A one-dimensional cluster ABC with contact forces

The real line holds one particle A of mass 1, one particle B of mass 1 and a fixed centre C. H = Σpᵢ²/2mᵢ + Σgᵢⱼδ(xᵢ − xⱼ) over three pairs (ħ = 1), where g(AB) = −3, g(AC) = −2 and g(BC) = −3. Is ABC stable, and where is the bottom E of its spectrum?

Decimal bounds, including those on the margin of stability, are rounded outwards (lower ones down, upper ones up). Percentages come from the printed bounds.

A pair of reduced mass μ has the cusp exp(−κ|x|), with κ = −μg: κ(AB) = 3 × 1/2 = 3/2, κ(AC) = 2 × 1 = 2 and κ(BC) = 3 × 1 = 3. So AB is bound at −½ × 3/2 × 3 = −9/4, AC is bound at −½ × 2 × 2 = −2 and BC is bound at −½ × 3 × 3 = −9/2.

Share each particle's kinetic energy equally among its attractive pairs (two for A, two for B), which then have reduced masses μ(AB) = 1, μ(AC) = 2 and μ(BC) = 2. That gives E ≥ −Σμg²/2 = −35/2 = −17.5000.

Barta: E is at least the least Hψ/ψ of any positive ψ. The product ψ of the three cusps cancels every δ, and decays in each gap at the rate a = Σκ of the pairs spanning it. With vᵢ = −∂ᵢ ln ψ/mᵢ, the three orderings up to reflection have
ordering | a | v | Hψ/ψ = −Σ½mv² | probability
ABC | 7/2, 5 | −7/2, −3/2, 0 | −49/8 − 9/8 = −29/4 | 9/26
ACB | 7/2, 9/2 | −7/2, 0, 9/2 | −49/8 − 81/8 = −65/4 | 5/13
BAC | 9/2, 5 | −9/2, −1/2, 0 | −81/8 − 1/8 = −41/4 | 7/26
The least value, in ACB, proves E ≥ −65/4 = −16.2500. The probabilities go as 1/Πa, and averaging gives E ≤ −599/52 ≤ −11.5192.

The v need not be a gradient. Squaring ∂ᵢ + mᵢvᵢ proves E ≥ −max Σ½mv² whenever the separation speeds of two neighbours, before and after their exchange, add up to at least −2g: 6 for AB, 4 for AC and 6 for BC. The centre C keeps v = 0. The optimum rounds to this, with v reversed and negated in mirror images.
ordering | v | Σ½mv²
ABC | −4.36, −2.19, 0 | 11.90285
ACB | −3.04, 0, 3.81 | 11.87885
BAC | −4.79, −0.96, 0 | 11.93285
In ACB, for instance, AC has 3.04 + 0.96 = 4 with CAB and CB has 3.81 + 2.19 = 6 with ABC. Hence E ≥ −11.93285.

For an upper bound, let the rate in a gap depend freely on the two groups that it separates: a = 3.5 for A–BC, 4.3 for B–AC and 5.5 for C–AB.
ordering | probability | v | Σ½mv² | contacts Σga
ABC | 0.3233 | −3.5, −2, 0 | 8.125 | −10.5 − 16.5 = −27
ACB | 0.4135 | −3.5, 0, 4.3 | 15.37 | −7 − 12.9 = −19.9
BAC | 0.2632 | −4.3, −1.2, 0 | 9.965 | −12.9 − 11 = −23.9
The unrounded entries give E ≤ −11.6428, and sums of 3, 8 and 24 such functions give −11.6786, −11.7410 and −11.7573 (0.63 s).

Against E ≤ −11.7573, relative gaps are 49% for shared kinetic energy, 38% for Barta and 1.2% for the unrounded v, whose bound is −11.8991 (6 ms). Uncertified, the optimum's multipliers (and the trial state) give probability 0.473 (0.441) to ACB, 0.276 (0.303) to ABC and 0.251 (0.256) to BAC, while ⟨δ⟩ is 2.40 (2.33) for AB, 2.88 (2.91) for AC and 3.61 (3.56) for BC.

Thresholds are −9/2 for A + BC, −9/4 for C + AB and −2 for B + AC. So ABC is stable, by at least 7.2573 and at most 7.3991, against A + BC.